Power iteration with two-sided bounds for Rydberg atoms with blockade on a graph of five sites and eight bonds

The bonds ⟨ij⟩ are 1–2, 1–3, 2–3, 2–4, 2–5, 3–4, 3–5, 4–5. Each atom is 0 or 1 (excited, at energy δ), and bonded atoms are never both excited. Each allowed flip has amplitude −g. Enclose the lowest eigenvalue E₀ for
  (a) g = 1; δ = −1
  (b) g = 1; δ = −4
  (c) g = 1; δ = −2
  (d) g = 2; δ = −1

Bounds are rounded outwards (lower ones down, upper ones up). Percentages come from the rounded numbers as printed.

(a) No off-diagonal element is positive, so by Perron–Frobenius some ground state is nonnegative and has every symmetry. Up to the site permutations (2 3) and (4 5), the amplitudes (with their weights) are ψ₁ on 00000 (1), ψ₂ on 10000 (1), ψ₃ on 01000 (2), ψ₄ on 00010 (2), ψ₅ on 10010 (2). The weight w counts the configurations that share an amplitude. H is symmetric for the squared norm Σ wψ², and ⟨H⟩ = Σ wψ(Hψ)/Σ wψ². On the amplitudes, H acts as
  (Hψ)₁ = −ψ₂ − 2ψ₃ − 2ψ₄
  (Hψ)₂ = −ψ₁ − ψ₂ − 2ψ₅
  (Hψ)₃ = −ψ₁ − ψ₃
  (Hψ)₄ = −ψ₁ − ψ₄ − ψ₅
  (Hψ)₅ = −ψ₂ − ψ₄ − 2ψ₅

For any positive ψ, E₀ lies between the least and the greatest ratio Hψ/ψ (Collatz–Wielandt), taken entry by entry. A well-chosen constant minus H amplifies the ground state. Apply 1 − H repeatedly, removing common factors. Each row gives valid bounds, rounded outwards, with the first entry that sets each, and the best are kept:
ψ | Hψ | least ratio | greatest ratio
(1, 1, 1, 1, 1) | (−5, −4, −2, −3, −4) | −5.0000 (ψ₁) | −2.0000 (ψ₃)
(6, 5, 3, 4, 5) | (−19, −21, −9, −15, −19) | −4.2000 (ψ₂) | −3.0000 (ψ₃)
(25, 26, 12, 19, 24) | (−88, −99, −37, −68, −93) | −3.8750 (ψ₅) | −3.0833 (ψ₃)
(113, 125, 49, 87, 117) | (−397, −472, −162, −317, −446) | −3.8120 (ψ₅) | −3.3061 (ψ₃)
(510, 597, 211, 404, 563) | (−1827, −2233, −721, −1477, −2127) | −3.7780 (ψ₅) | −3.4170 (ψ₃)
The last ψ has ⟨H⟩ = −6157551/1665921 ≤ −3.6961.

Hence −3.7780 ≤ E₀ ≤ −3.6961, a gap of 4.8% of the trial energy's depth below the best unsymmetrized configuration (at −2). Numerically (uncertified) E₀ ≈ −3.7020, so the lower bound has 93% of the slack.

(b) Now
  (Hψ)₁ = −ψ₂ − 2ψ₃ − 2ψ₄
  (Hψ)₂ = −ψ₁ − 4ψ₂ − 2ψ₅
  (Hψ)₃ = −ψ₁ − 4ψ₃
  (Hψ)₄ = −ψ₁ − 4ψ₄ − ψ₅
  (Hψ)₅ = −ψ₂ − ψ₄ − 8ψ₅

Apply −2 − H repeatedly:
ψ | Hψ | least ratio | greatest ratio
(1, 1, 1, 1, 1) | (−5, −7, −5, −6, −10) | −10.0000 (ψ₅) | −5.0000 (ψ₁)
(3, 5, 3, 4, 8) | (−19, −39, −15, −27, −73) | −9.1250 (ψ₅) | −5.0000 (ψ₃)
(13, 29, 9, 19, 57) | (−85, −243, −49, −146, −504) | −8.8422 (ψ₅) | −5.4444 (ψ₃)
(59, 185, 31, 108, 390) | (−463, −1579, −183, −881, −3413) | −8.7513 (ψ₅) | −5.9032 (ψ₃)
The last ψ has ⟨H⟩ = −3183214/367156 ≤ −8.6699.

Hence −8.7513 ≤ E₀ ≤ −8.6699, a gap of 12% of the trial energy's depth below the best unsymmetrized configuration (at −8). Numerically E₀ ≈ −8.6877, so the lower bound has 78% of the slack.

(c) Now
  (Hψ)₁ = −ψ₂ − 2ψ₃ − 2ψ₄
  (Hψ)₂ = −ψ₁ − 2ψ₂ − 2ψ₅
  (Hψ)₃ = −ψ₁ − 2ψ₃
  (Hψ)₄ = −ψ₁ − 2ψ₄ − ψ₅
  (Hψ)₅ = −ψ₂ − ψ₄ − 4ψ₅

Apply −1 − H repeatedly:
ψ | Hψ | least ratio | greatest ratio
(1, 1, 1, 1, 1) | (−5, −5, −3, −4, −6) | −6.0000 (ψ₅) | −3.0000 (ψ₃)
(4, 4, 2, 3, 5) | (−14, −22, −8, −15, −27) | −5.5000 (ψ₂) | −3.5000 (ψ₁)
(5, 9, 3, 6, 11) | (−27, −45, −11, −28, −59) | −5.4000 (ψ₁) | −3.6666 (ψ₃)
(11, 18, 4, 11, 24) | (−48, −95, −19, −57, −125) | −5.2778 (ψ₂) | −4.3636 (ψ₁)
(37, 77, 15, 46, 101) | (−199, −393, −67, −230, −527) | −5.3784 (ψ₁) | −4.4666 (ψ₃)
The last ψ has ⟨H⟩ = (−7363 − 30261 − 2010 − 21160 − 106454)/(1369 + 5929 + 450 + 4232 + 20402) ≤ −5.1648.

Hence −5.2778 ≤ E₀ ≤ −5.1648, a gap of 9.7% of the trial energy's depth below the best unsymmetrized configuration (at −4). Numerically E₀ ≈ −5.1687, so the lower bound has 97% of the slack.

(d) Now
  (Hψ)₁ = −2ψ₂ − 4ψ₃ − 4ψ₄
  (Hψ)₂ = −2ψ₁ − ψ₂ − 4ψ₅
  (Hψ)₃ = −2ψ₁ − ψ₃
  (Hψ)₄ = −2ψ₁ − ψ₄ − 2ψ₅
  (Hψ)₅ = −2ψ₂ − 2ψ₄ − 2ψ₅

Apply 2 − H repeatedly:
ψ | Hψ | least ratio | greatest ratio
(1, 1, 1, 1, 1) | (−10, −7, −3, −5, −6) | −10.0000 (ψ₁) | −3.0000 (ψ₃)
(12, 9, 5, 7, 8) | (−66, −65, −29, −47, −48) | −7.2223 (ψ₂) | −5.5000 (ψ₁)
(90, 83, 39, 61, 64) | (−566, −519, −219, −369, −416) | −6.5000 (ψ₅) | −5.6153 (ψ₃)
(746, 685, 297, 491, 544) | (−4522, −4353, −1789, −3071, −3440) | −6.3548 (ψ₂) | −6.0235 (ψ₃)
The last ψ has ⟨H⟩ = −14176325/2276193 ≤ −6.2280.

Hence −6.3548 ≤ E₀ ≤ −6.2280, a gap of 3.0% of the trial energy's depth below the best unsymmetrized configuration (at −2). Numerically E₀ ≈ −6.2327, so the lower bound has 96% of the slack.